Weighted Anderson clusters for the spin-(1, 5/2) Heisenberg asymmetric sawtooth chain

Each cell n ∈ ℤ has spins aₙ and bₙ of lengths 1 and 5/2 (ħ = 1), and

H = Σₙ [aₙ·bₙ + 2 bₙ·aₙ₊₁ + 0.5 aₙ·aₙ₊₁].

Bound the ground-state energy per cell, e, by sharing each coupling among its copies in a finite cluster, equally and then optimally.

Gaps come from the printed, rounded bounds.

If the translates of K add up to H, then e is at least K's lowest level. All bounds are verified and rounded outwards. On the consecutive sites a₁, b₁, a₂, equal shares give

K = a₁·b₁ + 2 b₁·a₂ + (1/2) a₁·a₂.

The sectors of K begin at −10 for total spin ½ (1 multiplet), −(27 + √37)/4 ≈ −8.271 for 3/2 (2), −5.338 for 5/2 (3), (9 − √61)/4 ≈ 0.297 for 7/2 (2) and 8 for 9/2 (1). So e ≥ −10.

On the consecutive sites b₁, a₂, b₂, a₃ (written b₁…a₃), equal shares give

K = a₂·b₂ + b₁·a₂ + b₂·a₃ + (1/2) a₂·a₃.

The lowest sectors of K begin at −6.651 for total spin 1 (7 multiplets), −7.797 for 2 (9), −8.9053 for 3 (9) and −6.935 for 4 (8). So e ≥ −8.906.

The lowest multiplet has ⟨b₁·a₂⟩ = −3.05 and ⟨b₂·a₃⟩ = −3.48. To first order, moving part of a positive coupling to a copy with a higher mean raises the level. Optimizing and rounding gives

K = a₂·b₂ + 1.75 b₁·a₂ + 0.25 b₂·a₃ + 0.5 a₂·a₃.

The lowest sectors of K begin at −7.434 for total spin 2, −8.6974 for 3, −8.515 for 4 and −8.162 for 5. So e ≥ −8.698. This cluster's −8.690 in the table below uses the shares before rounding.

Matrix-product states of bond dimension χ give e ≤ −8.464 (χ = 2), −8.650 (χ = 4) and −8.651 (χ = 8 to 48). For 6 of the 8 clusters tried, picked by their results, the table has the lower bound with equal shares, that level's total spin, and the bound with optimized shares. A gap is the distance to −8.651 as a fraction of |e| ≈ 8.651.

cluster | spins | states | equal shares | total spin | gap | optimized | gap | time
a₁b₁a₂ | 3 | 54 | −10 | ½ | 16% | −10 | 16% | 0.01 s
b₁…a₃ | 4 | 324 | −8.906 | 3 | 2.9% | −8.690 | 0.45% | 0.02 s
b₁…b₃ | 5 | 1944 | −8.735 | 11/2 | 0.97% | −8.688 | 0.43% | 0.08 s
a₁…b₃ | 6 | 5832 | −8.952 | 9/2 | 3.5% | −8.687 | 0.42% | 0.2 s
b₁…a₄ | 6 | 5832 | −8.810 | 9/2 | 1.8% | −8.666 | 0.17% | 0.1 s
a₁…a₄ | 7 | 17496 | −9.021 | 7/2 | 4.3% | −8.662 | 0.13% | 0.6 s

So −8.662 ≤ e ≤ −8.651. The lower bound comes from the row a₁…a₄, by a separate certificate that is not printed. The cluster a₁…b₃, which cuts b₀·a₁, a₀·a₁ on the left and b₃·a₄, a₃·a₄ on the right, leaves an optimized gap of 0.036, which is 2.4 times the 0.015 of b₁…a₄, which cuts a₁·b₁, a₁·a₂ on the left and a₄·b₄, a₄·a₅ on the right. On b₁…b₃ optimizing gains 0.047. With the rest kept equal, reweighting aₙ·bₙ alone recovers 61% of the unrounded gain; bₙ·aₙ₊₁ alone, 37% (separate gains need not add up).

On a₁…a₄, the rounded shares below, listed from left to right, prove e ≥ −8.666. This cluster's −8.662 in the table above uses the shares before rounding. At the optimum, some state of the lowest level gives all copies of a term one mean. The means are uncertified.

term | copies' means at equal shares | new shares | common mean at the optimum | trial state
aₙ·bₙ | −3.45, −2.36, −2.40 | 0.04, 0.35, 0.61 | −2.483 | −2.459
bₙ·aₙ₊₁ | −3.27, −3.27, −3.49 | 0.68, 1.18, 0.14 | −3.284 | −3.286
aₙ·aₙ₊₁ | 0.98, 0.71, 0.73 | 0.12, −0.01, 0.39 | 0.777 | 0.757

With coupling J on aₙ·aₙ₊₁, the cluster b₁…a₃ has these rounded best shares. The upper bounds use χ ≤ 16.

J | equal-share bound | shares of bₙ·aₙ₊₁ | e ≥ | e ≤
0.25 | −9.124 | 1.875, 0.125 | −8.914 | −8.844
0.75 | −8.697 | 1.7, 0.3 | −8.498 | −8.466
1 | −8.5 | 1.6, 0.4 | −8.335 | −8.290
1.5 | −8.179 | 1.4, 0.6 | −8.122 | −7.977